Symmetry sectors of the Hubbard model on a tetrahedron

The bonds ⟨ij⟩ are 1–2, 1–3, 1–4, 2–3, 2–4, 3–4. N electrons hop with amplitude −t, and a doubly occupied site costs U. Enclose the lowest eigenvalue E₀, and find its symmetry, for
  (a) N = 2; t = 1; U = 6
  (b) N = 2; t = 2; U = 1
  (c) N = 2; t = 1; U = 4

The distance from E₀ to the levels of any other sector is rounded down.

(a) Label an empty site 0 and a full one 2, and order the creation operators by site, ↑ before ↓. A symmetry relabels them, and reordering gives a sign. Take Sᶻ = 0, which every multiplet has. Split the 16 states by their signs under the site swap (1 2)(3 4), the site swap (1 3)(2 4) and ↑ ↔ ↓. In a sector, the amplitudes of a few configurations fix the rest, and each row below gives Hψ at one of them. Sector (+ + +) is empty.

Sector (+ + −), on 2000, ↑↓00, ↑0↓0, ↑00↓: [[6, −2, −2, −2], [−2, 0, −2, −2], [−2, −2, 0, −2], [−2, −2, −2, 0]]. Its characteristic polynomial is x⁴ − 6x³ − 24x² + 136x − 144 = (x − 2)²(x² − 2x − 36). The lowest root is 1 − √37 ≈ −5.0828.

Sector (+ − +), on ↑0↓0, ↑00↓: [[0, −2], [−2, 0]]. Each diagonal entry, less the sizes of the rest of its row, gives the start of a Gershgorin disc: −2, −2. So no level is below −2.

Sector (+ − −), on 2000, ↑↓00: [[6, −2], [−2, 0]]. Gershgorin's discs start at 4, −2. So no level is below −2.

Sector (− + +), on ↑↓00, ↑00↓: [[0, −2], [−2, 0]]. Gershgorin's discs start at −2, −2. So no level is below −2.

Sector (− + −), on 2000, ↑0↓0: [[6, −2], [−2, 0]]. Gershgorin's discs start at 4, −2. So no level is below −2.

Sector (− − +), on ↑↓00, ↑0↓0: [[0, −2], [−2, 0]]. Gershgorin's discs start at −2, −2. So no level is below −2.

Sector (− − −), on 2000, ↑00↓: [[6, −2], [−2, 0]]. Gershgorin's discs start at 4, −2. So no level is below −2.

So E₀ = 1 − √37 ≈ −5.0828, in sector (+ + −). Every level of the other sectors is at least 3.08 higher. Under ↑ ↔ ↓, total spin S has the sign (−1)^(N/2 − S), and only S = 0 and 1 occur. The spin is 0.

(b) Split the 16 states by their signs under the site swap (1 2)(3 4), the site swap (1 3)(2 4) and ↑ ↔ ↓. Sector (+ + +) is empty.

Sector (+ + −), on 2000, ↑↓00, ↑0↓0, ↑00↓: [[1, −4, −4, −4], [−4, 0, −4, −4], [−4, −4, 0, −4], [−4, −4, −4, 0]]. Its polynomial is x⁴ − x³ − 96x² + 560x − 896 = (x − 4)²(x² + 7x − 56). The lowest root is −7/2 − √273/2 ≈ −11.7614.

Sector (+ − +), on ↑0↓0, ↑00↓: [[0, −4], [−4, 0]]. Gershgorin's discs start at −4, −4. So no level is below −4.

Sector (+ − −), on 2000, ↑↓00: [[1, −4], [−4, 0]]. Gershgorin's discs start at −3, −4. So no level is below −4.

Sector (− + +), on ↑↓00, ↑00↓: [[0, −4], [−4, 0]]. Gershgorin's discs start at −4, −4. So no level is below −4.

Sector (− + −), on 2000, ↑0↓0: [[1, −4], [−4, 0]]. Gershgorin's discs start at −3, −4. So no level is below −4.

Sector (− − +), on ↑↓00, ↑0↓0: [[0, −4], [−4, 0]]. Gershgorin's discs start at −4, −4. So no level is below −4.

Sector (− − −), on 2000, ↑00↓: [[1, −4], [−4, 0]]. Gershgorin's discs start at −3, −4. So no level is below −4.

So E₀ = −7/2 − √273/2 ≈ −11.7614, in sector (+ + −). Every level of the other sectors is at least 7.76 higher. The spin is 0.

(c) Split the 16 states by their signs under the site swap (1 2)(3 4), the site swap (1 3)(2 4) and ↑ ↔ ↓. Sector (+ + +) is empty.

Sector (+ + −), on 2000, ↑↓00, ↑0↓0, ↑00↓: [[4, −2, −2, −2], [−2, 0, −2, −2], [−2, −2, 0, −2], [−2, −2, −2, 0]]. Its polynomial is x⁴ − 4x³ − 24x² + 112x − 112 = (x − 2)²(x² − 28). The lowest root is −2√7 ≈ −5.2915.

Sector (+ − +), on ↑0↓0, ↑00↓: [[0, −2], [−2, 0]]. Gershgorin's discs start at −2, −2. So no level is below −2.

Sector (+ − −), on 2000, ↑↓00: [[4, −2], [−2, 0]]. Gershgorin's discs start at 2, −2. So no level is below −2.

Sector (− + +), on ↑↓00, ↑00↓: [[0, −2], [−2, 0]]. Gershgorin's discs start at −2, −2. So no level is below −2.

Sector (− + −), on 2000, ↑0↓0: [[4, −2], [−2, 0]]. Gershgorin's discs start at 2, −2. So no level is below −2.

Sector (− − +), on ↑↓00, ↑0↓0: [[0, −2], [−2, 0]]. Gershgorin's discs start at −2, −2. So no level is below −2.

Sector (− − −), on 2000, ↑00↓: [[4, −2], [−2, 0]]. Gershgorin's discs start at 2, −2. So no level is below −2.

So E₀ = −2√7 ≈ −5.2915, in sector (+ + −). Every level of the other sectors is at least 3.29 higher. The spin is 0.